Sum-rule bounds on the π polarizability of [NH₂CHCHCHCHNH₂]⁺

C₄H₈N₂⁺ is the planar all-trans zigzag NH₂–CH–CH–CH–CH–NH₂, numbered 1 to 6 in that order. Its chain bonds lie in the yz plane at ±30° to +y, with the even atoms towards +z, and all its angles are 120°. Its bonds, and their symmetric copies, are N1–C2 = 1.34, C2–C3 = 1.40, C3–C4 = 1.40, N–H = 1.01 and C–H = 1.09 Å. Ĥ is the Coulomb Hamiltonian of 7 π electrons (38 more are frozen) in 6 orbitals: π₁² π₂² π₃² π₄¹ of Hartree–Fock (ROHF) in cc-pVDZ, and the 2 virtual π combinations closest to the STO-3G space. Its rounded integrals define a finite-basis problem, not the continuum one. Energies are in Eh, with totals counted from E(ROHF) = −264.811 Eh. The spin-averaged Fock levels are π₁ −0.698 (24% each on N1 and N6), π₂ −0.674 (36% each on N1 and N6), π₃ −0.545 (31% each on C3 and C4), π₄ −0.279 (20% each on C3 and C4), π₅ 0.062 (34% each on C2 and C5) and π₆ 0.208 (29% each on C3 and C4). Percentages are uncertified weights of orbitals on atoms and, below, of vectors in excitations i → a of the ROHF determinant (only the largest are listed).

ψ is the lowest of 105 ²Bg states (in C₂h). An excited state n, at ω above it, has strength s = |⟨n|Y|ψ⟩|², where Y sums the electrons' coordinates. Bound α_yy = 2Σs/ω, and likewise α_zz, in atomic units, from the sums m_k = Σsωᵏ, which are expectation values in ψ, and a sharp floor under ω. Bounds are rounded outwards. Widths are taken from the printed bounds; other table entries, intermediate steps and diagnostics use unrounded values.

Y takes ψ into 105 excited ²Au states, as 43% π₃ → π₄, 40% π₄ → π₅ and 4.2% π₂ → π₅. The lowest (87% π₃ → π₄) has ω ≥ Δ = 0.131. Both ψ and Δ come from an untimed diagonalization, and are then verified. The sums are m₀ = 12.3912, m₁ = 2.28569, m₂ = 0.490357 and m₃ = 0.144487. Putting every ω at Δ gives Unsöld's α_yy ≤ 2m₀/Δ = 24.782/0.131 ≈ 190. The mean is a₁ = m₁/m₀ = 0.18446, so by convexity α_yy ≥ 24.782/0.18446 ≈ 134. With the variance b₁² = m₂/m₀ − a₁² ≈ 0.005547, the worst case is a 2×2 matrix with elements a₁, b₁ and a* that has one level at Δ. That needs a* = 0.131 + 0.005547/(0.18446 − 0.131) ≈ 0.2348, so α_yy ≤ 24.782/(0.18446 − 0.005547/0.2348) ≈ 155. From m₃ the true element is a₂ ≈ 0.6017, and 24.782/(0.18446 − 0.005547/0.6017) ≈ 141.4 is a lower bound again. In general the sums through m_2k fix k Lanczos steps, and α_yy = 2m₀/(a₁ − b₁²/(a₂ − b₂²/…)). As the derivatives of 1/ω alternate in sign, this is too low when cut off after a_k (Gauss), and too high when closed by the a* that puts a pole at Δ (Radau):
k | a_k | b_k | a* | α_yy ≥ | ≤ | width/middle
1 | 0.1845 | 0.07448 | 0.2348 | 134 | 155 | 15%
2 | 0.6017 | 0.2964 | 0.3705 | 141.4 | 146.5 | 3.5%
3 | 0.7888 | 0.4232 | 0.5592 | 143.1 | 144.9 | 1.2%
4 | 0.8492 | 0.4544 | 0.8430 | 143.98 | 144.63 | 0.45%
5 | 1.133 | 0.5520 | 1.182 | 144.38 | 144.59 | 0.15%
6 | 1.691 | 0.7559 | 1.254 | 144.507 | 144.575 | 0.047%
7 | 1.723 | 0.6606 | 1.062 | 144.549 | 144.570 | 0.015%

The 7 steps take 0.4 ms. At k = 2, Gauss puts the rounded strengths 12.03 at 0.172 and 0.36 at 0.615, and Radau 5.38 at 0.131, 6.89 at 0.215 and 0.12 at 0.810. The uncertified spectrum's main lines are 3.56 at 0.131 (87% π₃ → π₄), 8.22 at 0.189 (82% π₄ → π₅) and 0.218 at 0.250 (77% π₁ → π₄). Radau's pole at Δ gives 56% of its bound, and the real level 37% of α_yy. The upper side has 37% of the unrounded slack. The oscillator strengths sum to 2m₁ = 4.57, against 7 active electrons.

Z takes ψ into 105 excited ²Au states, as 33% π₁ → π₆, 28% π₂ → π₅ and 13% π₃ → π₆. The lowest (87% π₃ → π₄) has ω ≥ Δ = 0.131. Here m₀ = 1.632, so α_zz ≤ 3.263/0.131 ≈ 25.0, and then:
k | a_k | b_k | a* | α_zz ≥ | ≤ | width/middle
1 | 0.4845 | 0.1807 | 0.2234 | 6.73 | 9.65 | 36%
2 | 0.4382 | 0.3219 | 0.6133 | 7.95 | 8.99 | 12%
3 | 0.8048 | 0.3210 | 0.6690 | 8.61 | 8.89 | 3.2%
4 | 1.005 | 0.4248 | 0.6674 | 8.768 | 8.848 | 0.91%
5 | 1.115 | 0.6421 | 1.053 | 8.807 | 8.839 | 0.36%
6 | 1.668 | 0.6550 | 0.8276 | 8.822 | 8.835 | 0.15%

By each table's last row, the difference α_yy − α_zz lies in [135.714, 135.748], and its sign is settled at k = 1. At a frequency ν < 0.131, 2/ω becomes 1/(ω − ν) + 1/(ω + ν). At k = 7, the ν² coefficient of α_yy lies in [5604, 5621], and α_yy(ν) in:
ν | k = 1 | k = 2 | k = 7
0.039 | [140, 167] | [149.0, 156.6] | [153.693, 153.749]
0.079 | [164, 228] | [179, 204] | [193.56, 194.07]
0.12 | [232, 812] | [275, 604] | [442, 484]

Changing C3–C4 from 1.40 Å, with new orbitals:
C3–C4 | Δ | m₀ | a₁ | b₁ | α_yy at k = 1 | at k = 7
1.20 Å | 0.154 | 12.04 | 0.1981 | 0.0693 | [121, 134] | [126.757, 126.768]
1.50 Å | 0.113 | 12.81 | 0.1749 | 0.0863 | [146, 180] | [167.653, 167.702]
1.70 Å | 0.083 | 14.01 | 0.1542 | 0.108 | [181, 263] | [246.99, 247.18]

So α_yy rises at each step from 1.20 Å to 1.70 Å.